Exactly solvable pieces for the mixed-spin (1/2, 1) Heisenberg model on the Pt₃O₄ net

Spins 1/2 (A sites) and 1 (B sites) sit on the infinite Pt₃O₄ net (four- and three-coordinated sites). Its 3D cell has 14 sites (A1 to A6, B1 to B8), and B2(0,1,0) is B2 shifted by (0,1,0) cells. Each cell's 24 bonds are equivalent, with J = 1: A1–B1, A1–B2, A1–B3, A1–B4, A2–B2(0,1,0), A2–B3, A2–B6, A2–B8(0,1,0), A3–B1(0,−1,0), A3–B4, A3–B5, A3–B7, A4–B5, A4–B6, A4–B7(0,1,0), A4–B8, A5–B2, A5–B4(0,0,1), A5–B5(1,0,1), A5–B8(1,0,0), A6–B1, A6–B3(0,0,−1), A6–B6(1,0,−1), A6–B7(1,1,0).
H = Σ J Sᵢ·Sⱼ counts each bond once, with ħ = 1. Bound the ground-state energy per site, e.

Decimal bounds are rounded outwards (lower ones down, upper ones up). Gaps and percentages come from the printed numbers.

Let c be the mean of ⟨S·S⟩ over the bonds. There are 12/7 bonds per site, so e = (12/7)c. An operator inequality on a small piece, averaged over its symmetry copies, constrains c in any state. Minimizing e under such constraints gives a lower bound. A piece's sites are numbered as listed, and a sum of spins shares its letter with its quantum number.

Single bonds allow −1 ≤ c ≤ 1/2 for spins 1/2 and 1, so e ≥ −12/7, with the optimum c = −1.

Stars.
(a) On the four-arm star {A1, B1, B2, B3, B4}, K = S₂+S₃+S₄+S₅ and T = S₁+K give S₁·K = (1/2)T(T+1) − (1/2)K(K+1) − 3/8, with minimum −5/2 at (K, T) = (4, 7/2) (next −2 at (3, 5/2), then −3/2 at (2, 3/2)). Its four bonds give 4c ≥ −5/2, which the last optimum's −4 violates.
By (a), e = (3/7)(4c) ≥ −15/14, now at c = −5/8.

Trial states give upper bounds.
Put B1, B2, B3, B4, B5, B6, B7 and B8 down and A1, A2, A3, A4, A5 and A6 up in every cell. Then 24 of 24 bonds are antiparallel, so c = −1/2 and e ≤ −6/7 < −0.8571.
On each antiparallel bond, with i up and j down, now apply exp(−2iθ SˣᵢSʸⱼ), and write s = sin θ, u = cos θ. These gates commute, and a partner of spin S shortens a site's mean spin by u^(2S). Summing 2S over a site's partners gives m = 8 (A1, A2, A3, A4, A5, A6) and 3 (B1, B2, B3, B4, B5, B6, B7, B8). With g = uᵐ⁻¹, a gated bond's ⟨S·S⟩ is multiplied by gᵢgⱼ + s(gᵢ + gⱼ):
  c = −(1/2)u⁹ − (1/2)su² − (1/2)su⁷
At s = 0.19, c ≈ −0.5989 and e ≤ −1.0266.

Each row keeps the pieces above it, except in the last column. Gaps run from the exact fractions above to the −1.0266 of the gated state, relative to its magnitude.
pieces added | inequalities kept for these pieces (the strongest for each left side) | e ≥ | gap | e ≥ from these and single bonds
single bonds | 2 | −1.7143 | 67% | −1.7143
stars | 1 | −1.0715 | 4.4% | −1.0715

So −1.0715 ≤ e ≤ −1.0266.